Pairing of 53 active spin-½ fermions in momentum shells of a periodic cube: quasi-spin bounds

The model keeps five levels at ε = 0, 1, 2, 3, 4 (in model units), with room for 1, 6, 12, 8, 6 time-reversed pairs. Of the 53 spin-½ fermions, one in level 2 stays unpaired (seniority 1), and its fixed energy 1 is left out. With p_j pairs in level j, and S₊ = Σ S_j₊ creating a pair in any state,
H = 2 p₂ + 4 p₃ + 6 p₄ + 8 p₅ − G S₊S₋, G = 0.3.
Bound the lowest energy E in this sector.

Bounds are rounded outwards (lower ones down, upper ones up), and the terms that go into them to the safe side. Gaps come from the printed numbers, unless stated otherwise.

Blocking leaves Ω = 1, 5, 12, 8, 6 places for 26 pairs. The levels are quasi-spins 1/2, 5/2, 6, 4, 3, with S_j₊S_j₋ = p_j(Ω_j − p_j + 1). The Fermi sea p = (1, 5, 12, 8, 0) gives E ≤ 106 − 0.3·(1·1 + 5·1 + 12·1 + 8·1) = 98.2. The total quasi-spin is ≤ 16, so its Casimir gives S₊S₋ ≤ 26·7 = 182 and E ≥ 106 − 0.3·182 = 51.4. The state φ that attains 182 fills each level to 13/16, and has energy (13/16)·154 − 54.6 ≤ 70.53.

Schur complement. The state φ draws 26 of 32 places without replacement, so its energy variance is (26·6/31)·[884/32 − (154/32)²] ≤ 22.469. Orthogonal to φ the quasi-spin is ≤ 15, so S₊S₋ ≤ 25·6 and H ≥ 106 − 0.3·150 = 61. The lower root of (70.525 − E)(61 − E) = 22.469 gives E ≥ 59.04.

Cauchy–Schwarz. Here the hole ordering S₊S₋ = S₋S₊ + 20 does better. With weights w = 0.023, 0.137, 0.337, 0.26, 0.243 of sum 1, S₋S₊ ≤ Σ S_j₋S_j₊/w_j, so H ≥ Σ f_j(p_j) − 6 with convex f_j:
f₁ = −(0.3/0.023)(p + 1)(1 − p), increments 13.04
f₂ = 2 p − (0.3/0.137)(p + 1)(5 − p), increments −4.57, −0.19, 4.19, 8.57, 12.95
f₃ = 4 p − (0.3/0.337)(p + 1)(12 − p), increments −4.90, −3.12, −1.34, 0.44, …, 14.68
f₄ = 6 p − (0.3/0.26)(p + 1)(8 − p), increments −0.92, 1.38, 3.69, 6.00, 8.31, 10.62, 12.92, 15.23
f₅ = 8 p − (0.3/0.243)(p + 1)(6 − p), increments 3.06, 5.53, 8.00, 10.47, 12.94, 15.41
The 26 smallest increments end at 12.92 (next: 12.94) and give p = (0, 4, 11, 7, 4), so E ≥ −13.044 − 2.949 + 33.317 + 32.769 + 19.654 − 6 ≥ 63.74.

Two-level pieces. Write H as a sum of four pieces, each with one step of the spectrum and a share of G, so that E is at least the sum of their minima. With q pairs above level k, a piece is tridiagonal in q, for two quasi-spins that Perron–Frobenius makes maximal.
k | piece | quasi-spins | q | lowest ≥
1 | 2 q − 0.003 S₊S₋ | 1/2, 31/2 | 25 to 26 | 49.471
2 | 2 q − 0.06 S₊S₋ | 3, 13 | 20 to 26 | 30.294
3 | 2 q − 0.12 S₊S₋ | 9, 7 | 8 to 14 | −0.398
4 | 2 q − 0.117 S₊S₋ | 13, 3 | 0 to 6 | −12.550
Piece 1 has diagonal (49.472, 51.532) and off-diagonal −0.003·(√156). Shifted by −49.471, its pivots are 0.00100, 0.66 > 0.
Piece 2 has diagonal (31.24, 33.84, 36.68, 39.76, 43.08, 46.64, 50.44) and off-diagonal −0.06·(√756, √1100, √1104, √864, √500, √156). Shifted by −30.294, its pivots are 0.946, 0.669, 0.467, 0.958, 9.54, 16.2, 20 > 0.
Piece 3 has diagonal (7.12, 7.44, 8.24, 9.52, 11.28, 13.52, 16.24) and off-diagonal −0.12·(√972, √1700, √2112, √2160, √1820, √1092). Shifted by 0.398, its pivots are 7.52, 5.98, 4.54, 3.22, 2.02, 0.967, 0.38 > 0.
Summing all four, E ≥ 66.81.

Barta. No off-diagonal element of H is positive, so E is at least the least local energy Hψ/ψ of any ψ > 0. With the amplitude Π x_j^p_j on each placement of the 26 pairs, Hψ/ψ = Σ 2ε_j p_j − G[26 + (Σ p_j/x_j)(Σ (Ω_j − p_j) x_j)]. For x = 1, 0.867, 0.732, 0.597, 0.463, the five lowest of the 139 fillings p and the highest are
(1, 5, 12, 8, 0): 106 − 0.3·(26 + 36.5608·2.778) ≥ 67.730
(1, 5, 6, 8, 6): 130 − 0.3·(26 + 41.3231·4.392) ≥ 67.752
(1, 0, 11, 8, 6): 140 − 0.3·(26 + 42.38663·5.067) ≥ 67.768
(0, 0, 12, 8, 6): 144 − 0.3·(26 + 42.7528·5.335) ≥ 67.774
(1, 5, 12, 2, 6): 118 − 0.3·(26 + 39.46951·3.582) ≥ 67.786
(0, 3, 12, 8, 3): 126 − 0.3·(26 + 39.7335·4.123) ≥ 69.053
So E ≥ 67.730.

The projected BCS state (S₁₊ + 0.85 S₂₊ + 0.71 S₃₊ + 0.58 S₄₊ + 0.45 S₅₊)²⁶|blocked⟩/26! has a squared norm of about 0.000174, the t²⁶ coefficient of (1 + t) (1 + 0.7225 t)⁵ (1 + 0.5041 t)¹² (1 + 0.3364 t)⁸ (1 + 0.2025 t)⁶. It has ⟨p⟩ ≈ 0.919, 4.46, 10.2, 6.31, 4.12 and, from unrounded values, Σ 2ε_j⟨p_j⟩ ≤ 120.51393 and ⟨S₊S₋⟩ ≥ 174.3241, so E ≤ 120.51393 − 0.3·174.3241 ≤ 68.2167. Barta's least and greatest local energies Hψ/ψ for a converged ψ > 0 (139 components, 20 ms) give 68.2150 ≤ E ≤ 68.2151, with ⟨p⟩ ≈ 0.919, 4.46, 10.2, 6.29, 4.14. That upper bound is a gain of 29.9849 on the sea, of which this projected state misses 0.0053%.

The column G = 0.3 gives the gap from each lower bound above to 68.2151, as a share of that gain. The other two use their own gains, and retuned, unrounded bounds.
method | G = 0.075 | G = 0.3 | G = 1.2 | time
Casimir | 973% | 56% | 11% | <1 ms
Schur | 868% | 31% | 0.31% | <1 ms
Cauchy–Schwarz | 43% | 15% | 12% | 90 ms
two-level pieces | 130% | 4.7% | 0.29% | 60 ms
Barta | 112% | 1.6% | 0.065% | 50 ms